A renormalized lower bound for the spin-1 XXZ chain with single-ion anisotropy and biquadratic exchange

Each site n ∈ ℤ has a spin Sₙ of length 1 (ħ = 1), and

H = Σₙ [−(SˣₙSˣₙ₊₁ + SʸₙSʸₙ₊₁) − 0.5 [SᶻₙSᶻₙ₊₁ + (Sₙ·Sₙ₊₁)²] + 0.5 (Sᶻₙ)²].

Bound the ground-state energy per site, e, by consistent marginals that a matrix-product tensor compresses.

Bounds are rounded outwards (lower ones down, upper ones up). Gaps come from the printed numbers.

Take the matrix-product state with A(+) = [[−3, −2], [2, −1]], A(0) = [[6, 0], [0, 3]] and A(−) = [[−3, 2], [−2, −1]]. On the entries 11, 12, 22 of a symmetric M, its transfer map M → ΣAMAᵀ is [[54, 0, 8], [0, 16, 0], [8, 0, 11]], with leading eigenvalue (65 + √2105)/2 ≈ 55.44. Contracting with the fixed point [[0.847, 0], [0, 0.153]] (shown rounded) on both sides gives ⟨SˣₙSˣₙ₊₁ + SʸₙSʸₙ₊₁⟩ = 1.0332, ⟨SᶻₙSᶻₙ₊₁⟩ = −0.0802, ⟨(Sᶻₙ)²⟩ = 0.3659 and ⟨(Sₙ·Sₙ₊₁)²⟩ = 1.0315, so e ≤ −1.3259. Bond dimension χ = 48 gives e ≤ −1.3352. The best product state found has −1.2813, which puts the correlation energy at about 0.0539. Gaps to −1.3352, in brackets below, are fractions of that.

Minimizing the energy over density matrices of a window whose left and right marginals agree gives e ≥ −1.50001 on 2 sites (306%), −1.409 on 3 (137%), −1.377 on 4 (78%) and −1.362 on 5 (50%), the last in 0.2 s.

Beyond four sites, keep only ω = (1⊗W⊗1)ρ(1⊗W⊗1)ᵀ, of side 9χ², where W sends the inner spins to the product of their matrices: ++ → [[5, 8], [−8, −3]], +0 → [[−18, −6], [12, −3]], +− → [[13, −4], [−4, 5]], 0+ → [[−18, −12], [6, −3]], 00 → [[36, 0], [0, 9]], 0− → [[−18, 12], [−6, −3]], −+ → [[13, 4], [4, 5]], −0 → [[−18, 6], [−12, −3]], −− → [[5, −8], [8, −3]], and so on. If R and L multiply in one more spin's matrix on the right and on the left, the next length's ω′ ⪰ 0 has tr_right ω′ = (1⊗R)ω(1⊗R)ᵀ and tr_left ω′ = (L⊗1)ω(L⊗1)ᵀ. The state is also averaged over rotations about z and the rotation by π about x, which the four-site ρ must respect. The true state meets all these conditions whatever the tensor, so each entry below is a lower bound on e. A column ends when it stalls, closes the gap or reaches a preset length.

sites | side of ρ | the tensor above | a χ = 3 tensor with energy −1.3334
6 | 729 | −1.354 (35%), 0.2 s | −1.354 (35%), 2 s
8 | 6561 | −1.347 (22%), 0.3 s | −1.346 (20%), 4 s
12 | 3¹² | −1.3415 (12%), 0.6 s | −1.3401 (9.1%), 8 s
16 | 3¹⁶ | −1.3402 (9.3%), 1 s | −1.3384 (5.9%), 12 s
24 | 3²⁴ | −1.3396 (8.2%), 1 s | −1.3373 (3.9%), 28 s
32 | 3³² | −1.3395 (8.0%), 2 s | not run

Compression leaves a gap of 0.0021 at best in this table, 13 times smaller than the 0.0268 of five full sites. A random χ = 2 tensor gives −1.357 (40%) on 12 sites. Altogether −1.3373 ≤ e ≤ −1.3352. The lower bound comes from the table's entry for 24 sites and χ = 3, and the upper from the state with χ = 48, by separate certificates that are not printed.

uncertified mean | optimum on 24 sites, χ = 3 | a trial state of large χ
SˣₙSˣₙ₊₁ + SʸₙSʸₙ₊₁ | 1.0412 | 1.0378
SᶻₙSᶻₙ₊₁ | −0.0966 | −0.0946
(Sᶻₙ)² | 0.3478 | 0.3479
(Sₙ·Sₙ₊₁)² | 1.0365 | 1.0373